Sharing the kinetic energy among the terms of the potential −10/r + 4 ln r + 4r + r^(3/2) in four dimensions

In the continuum in four dimensions, H = −∇² + V(r) (ħ = 1, mass ½), with V(r) = −10/r + 4 ln r + 4r + r^(3/2). Bound the lowest level E for ℓ = 0, ℓ = 2 and ℓ = 4 by splitting H into four one-term problems. Errors, in brackets, are relative to the kinetic energy.

Bounds are rounded outwards (lower ones down, upper ones up), and the scaled levels ε are rounded down. Errors come from the printed numbers.

Give each term a share x of T = −∇². The lowest level of a sum is at least the sum of the lowest levels, which by scaling are 100ε/x for −10/r, 4[ε − ½ ln(4/x)] for 4 ln r, 4^(2/3) x^(1/3) ε for 4r and x^(3/7) ε for r^(3/2). Each ε is the level for coefficients of unit size. It depends on λ, where the centrifugal term is (λ² − ¼)/r². For −1/r, ε = −1/(1 + 2λ)². Validated node counts bound ε from below in the other cases. The best shares make ⟨T⟩ equal in the pieces' own ground states. Next, λ²/r² can have its own shares y, so that a piece's kinetic part is proportional to x(−d²/dr² − 1/(4r²)) + yλ²/r², and its own λ is λ√(y/x). The best y make the pieces agree on ⟨1/r²⟩ too. Moments are uncertified, as is a piece's slack, which is its energy in the true state minus its lowest level. Errors are measured from the middle of the true level's interval.

For ℓ = 0, λ = 1, and the true level has −11.66130 < E < −11.66129, ⟨T⟩ ≈ 16.9 and ⟨1/r²⟩ ≈ 10.9. With ε = −1/9, 1.38618, 2.87209 and 3.49335, equal shares give −44.44 − 0.0005 + 4.56 + 1.93, or E ≥ −38.0 (156%), and ⟨T⟩ ≈ 178, 8.00, 6.08 and 3.31. Shares 0.8122, 0.119, 0.0543 and 0.0145 give −13.680 − 1.485 + 2.741 + 0.569, or E ≥ −11.86 (1.2%), with ⟨T⟩ ≈ 16.8, 16.8, 16.8 and 16.8, and ⟨1/r²⟩ ≈ 11.2, 9.75, 8.94 and 8.65. With both kinds of share:
term | x | y | own λ | ε | level | ⟨1/r²⟩ | share of slack
−10/r | 0.721 | 0.86114 | 1.0929 | −0.0985323 | −13.6661 | 10.9 | 27%
4 ln r | 0.16 | 0.0944 | 0.76811 | 1.2418 | −1.4706 | 10.9 | 14%
4r | 0.092 | 0.0355 | 0.62118 | 2.47257 | 2.8127 | 10.9 | 41%
r^(3/2) | 0.027 | 0.00896 | 0.57607 | 2.82969 | 0.6018 | 10.9 | 18%
This sums to E ≥ −11.723 (0.37%), so y removes 69% of the error. The radial function exp(−½r/b) has ⟨H⟩ ≈ 0.25/b² − 3.33333/b + 5.02447 + 4 ln b + 16b + 8.7238b^(3/2). At b = 0.121 that is 17.0753 − 27.5482 − 3.4234 + 1.9360 + 0.3672, so E ≤ −11.593 (0.40%). The radial function exp(−½(r/b)^1.1) has ⟨H⟩ ≈ 0.3745774/b² − 4.075001/b + 4.17174 + 4 ln b + 12.79413b + 6.19426b^(3/2). At b = 0.149 that is 16.87210 − 27.34900 − 3.44350 + 1.90633 + 0.35626, so E ≤ −11.6578 (0.021%).

For ℓ = 2, λ = 3, and the true level has 7.998835 < E < 7.998836, ⟨T⟩ ≈ 10.0 and ⟨1/r²⟩ ≈ 0.903. With ε = −1/49, 2.15784, 4.65816 and 6.4089, equal shares give −8.16 + 3.09 + 7.39 + 3.54, or E ≥ 5.8 (22%), and ⟨T⟩ ≈ 32.7, 8.00, 9.86 and 6.07. Shares 0.452, 0.2, 0.244 and 0.104 give −4.515 + 2.640 + 7.335 + 2.429, or E ≥ 7.88 (1.2%), with ⟨T⟩ ≈ 9.99, 10.0, 10.0 and 10.0, and ⟨1/r²⟩ ≈ 0.951, 0.897, 0.862 and 0.847. With both kinds of share:
term | x | y | own λ | ε | level | ⟨1/r²⟩
−10/r | 0.26 | 0.4923 | 4.1281 | −0.0116718 | −4.48915 | 0.904
4 ln r | 0.21 | 0.197 | 2.9057 | 2.13212 | 2.63460 | 0.905
4r | 0.36 | 0.22 | 2.3452 | 4.11725 | 7.38043 | 0.905
r^(3/2) | 0.17 | 0.0907 | 2.1913 | 5.26348 | 2.46301 | 0.905
This sums to E ≥ 7.9888 (0.10%), so y removes 92% of the error. The radial function r² exp(−½(r/b)^1.4) has ⟨H⟩ ≈ 1.2986423/b² − 3.2319239/b + 4.722643 + 4 ln b + 13.648858b + 6.513933b^(3/2). At b = 0.36 that is 10.020388 − 8.977566 + 0.636038 + 4.913589 + 1.407010, so E ≤ 7.99946 (0.0062%).

For ℓ = 4, λ = 5, and the true level has 16.664551 < E < 16.664552, ⟨T⟩ ≈ 10.4 and ⟨1/r²⟩ ≈ 0.362. With ε = −1/121, 2.58871, 6.14867 and 9.1124, equal shares give −3.306 + 4.810 + 9.760 + 5.030, or E ≥ 16.29 (3.6%), and ⟨T⟩ ≈ 13.2, 8.00, 13.0 and 8.62. Shares 0.281, 0.192, 0.348 and 0.179 give −2.9411 + 4.2817 + 10.8980 + 4.3594, or E ≥ 16.598 (0.64%), with ⟨T⟩ ≈ 10.5, 10.4, 10.4 and 10.4, and ⟨1/r²⟩ ≈ 0.381, 0.365, 0.356 and 0.352. With both kinds of share:
term | x | y | own λ | ε | level | ⟨1/r²⟩
−10/r | 0.13 | 0.302 | 7.6208 | −0.00379089 | −2.91607 | 0.362
4 ln r | 0.17 | 0.195 | 5.3550 | 2.64901 | 4.27954 | 0.362
4r | 0.44 | 0.335 | 4.3628 | 5.69533 | 10.91549 | 0.362
r^(3/2) | 0.26 | 0.168 | 4.0192 | 7.80614 | 4.38239 | 0.362
This sums to E ≥ 16.6613 (0.031%), so y removes 95% of the error. The radial function r⁴ exp(−½(r/b)^1.5) has ⟨H⟩ ≈ 2.2191972/b² − 2.6894186/b + 5.375044 + 4 ln b + 15.780958b + 8b^(3/2). At b = 0.461 that is 10.442249 − 5.833880 + 2.277615 + 7.275022 + 2.504041, so E ≤ 16.66505 (0.0048%).